Ising model on the fcc lattice, with J₁, W and h

The infinite fcc lattice consists of the integer points (x, y, z) with x + y + z even, with metric R² = x² + y² + z². Each site has a spin σ = ±1, and H = Σ J σᵢσⱼ + Σ W σᵢσⱼσₖ − Σ h σᵢ, counting each pair once, with couplings labelled by symmetry class. W acts on every image of the equilateral triangle (0,0,0), (1,1,0), (1,0,1) (8 per site).

class | R² | example | pairs per site
1 | 2 | (0,0,0) to (1,1,0) | 6

Bound the ground-state energy per site, E₀, for (J₁, W, h) = (3, −1, 1), (6, 3, 1) and (4, −2, 23).

With spatial averages M = ⟨σ⟩, C = ⟨σᵢσⱼ⟩ and T = ⟨σᵢσⱼσₖ⟩, the energy per site is E = 6J₁C₁ + 8WT − hM. An inequality that holds in every state of a small cluster can be averaged over all the cluster's symmetry images. That makes it a linear constraint on these moments in any configuration, periodic or not. Below, a, b, c, … are the values on a cluster's sites, in order, and brackets give the classes of their pairs. Each step adds a constraint that the last optimum violates, and minimizes E again. The steps were picked from a wider search, with the final certificate known.

For (3, −1, 1), E = −M + 18C₁ − 8T. Term by term, E ≥ −27 at the moments (M, C₁, T) = (1, −1, 1).
On the pair a (0,0,0), b (1,1,0) [in class 1], L₁ = ⟨(1−a)(1−b)⟩ = 1 − 2M + C₁ ≥ 0. It was −2 at the last optimum; now linear programming gives E ≥ −26 at (0, −1, 1).
On the equilateral triangle a (0,0,0), b (1,1,0), c (1,0,1) [all pairs in class 1], ⟨(a+b+c)²⟩ = 3 + 6C₁ ≥ 1, as the sum is odd, so L₂ = 1 + 3C₁ ≥ 0. It was −2; now E ≥ −43/3 at (1/3, −1/3, 1).
On (0,0,0), (1,1,0), (1,0,1) [all pairs in class 1; abc in T], L₃ = ⟨(1−a)(1−b)(1−c)⟩ = 1 − 3M + 3C₁ − T ≥ 0. It was −2; now E ≥ −41/3 at (−1/3, −1/3, 1).
On the regular tetrahedron a (0,0,0), b (1,1,0), c (1,0,1), d (0,1,1) [all pairs in class 1], ⟨(a+b+c+d+1)²⟩ = 5 + 8M + 12C₁ ≥ 1, so L₄ = 1 + 2M + 3C₁ ≥ 0. It was −2/3; now E ≥ −57/5 at (−1/5, −1/5, 1).
On the regular tetrahedron a (0,0,0), b (1,1,0), c (1,0,1), d (0,1,1), add these lines, whose means follow the arrows:
  −(a + b + c + d) → −4M
  2(ab + ac + ad + bc + bd + cd) → 12C₁
  −3(abc + abd + acd + bcd) → −12T
Over 2⁴ states the least sum is −4, so L₅ = 1 − M + 3C₁ − 3T ≥ 0. It was −12/5; now E ≥ −6 at (0, −1/3, 0).
The certificate is E + 6 = (5/4)L₃ + (5/2)L₄ + (9/4)L₅, in which no term is negative. From above, a search of periodic cells suggests σ = −1 only where y ≡ 0 mod 2 (2-site cell, L1₀ order). Per cell 8 of 12 pairs are antiparallel, which matches the optimum, so E₀ = −6.
Relative to the ordering energy (a uniformly random configuration’s energy minus this one’s), 6, the gap went 350%, 333%, 139%, 128%, 90%, 0, and dropping one constraint reopens it to 28% (L₄) or 90% (L₅). Dropping just L₃ costs nothing. For general couplings the multipliers are (4J₁ + 8W + h)/4 on L₃, (8J₁ + 8W − h)/6 on L₄ and (−4J₁ − 40W − h)/12 on L₅. Varying h alone, the proof holds for −4 ≤ h ≤ 16. Above 16 the structure is beaten by σ = +1 everywhere, with moments (1, 1, 1).

For (6, 3, 1), E = −M + 36C₁ + 24T. With L₁ to L₅, E ≥ −109/3 at (1/3, −1/3, −1).
On the sites of L₄, ⟨(a+b+c+d−1)²⟩ = 5 − 8M + 12C₁ ≥ 1, so L₆ = 1 − 2M + 3C₁ ≥ 0. It was −2/3; now E ≥ −36 at (0, −1/3, −1).
On the sites of L₃, L₇ = ⟨(1+a)(1+b)(1+c)⟩ = 1 + 3M + 3C₁ + T ≥ 0. It was −1; now E ≥ −157/5 at (1/5, −1/5, −1).
On the sites of L₅, add:
  a + b + c + d → 4M
  2(ab + ac + ad + bc + bd + cd) → 12C₁
  3(abc + abd + acd + bcd) → 12T
Over 2⁴ states the least sum is −4, so L₈ = 1 + M + 3C₁ + 3T ≥ 0. It was −12/5; now E ≥ −25/2 at (1/2, 0, −1/2).
The certificate is E + 25/2 = (3/4)L₁ + (15/4)L₆ + 8L₈. Take σ = −1 only at (0,0,0), with periods (2,0,0), (0,2,0), (0,0,2) (4-site cell, L1₂ order). Per cell 12 of 24 pairs are antiparallel, which matches the optimum, so E₀ = −25/2.
Relative to the ordering energy, 25/2, the gap went 191%, 188%, 151%, 0, and dropping one constraint reopens it to 4.0% (L₁) or 151% (L₈). Dropping just L₆ costs nothing. The simpler choice of σ = −1 only where y ≡ 0 mod 2 (2-site cell, L1₀ order) has moments (0, −1/3, 0), so the certificate's nonzero term is L₁ = 2/3, and it lies (3/4)·(2/3) = 1/2 above the lower bound.

For (4, −2, 23), E = −23M + 24C₁ − 16T. With L₁ to L₈, E ≥ −15 at (1, 1, 1).
The certificate is E + 15 = (15/2)L₃ + (1/2)L₅ + 7(1 − T). Take σ = +1 everywhere. Per cell 0 of 6 pairs are antiparallel, which matches the optimum, so E₀ = −15.
Relative to the ordering energy, 15, dropping one constraint reopens the gap to 8.0% (L₅). Dropping just L₃ costs nothing. As M = 1 − (1/2)L₃ + (1/2)L₅ − (1 − T), and M ≤ 1 always, any configuration within ε of E₀ has 1 − (1/7)ε ≤ M ≤ 1.

The searches whose results were kept took 1 s.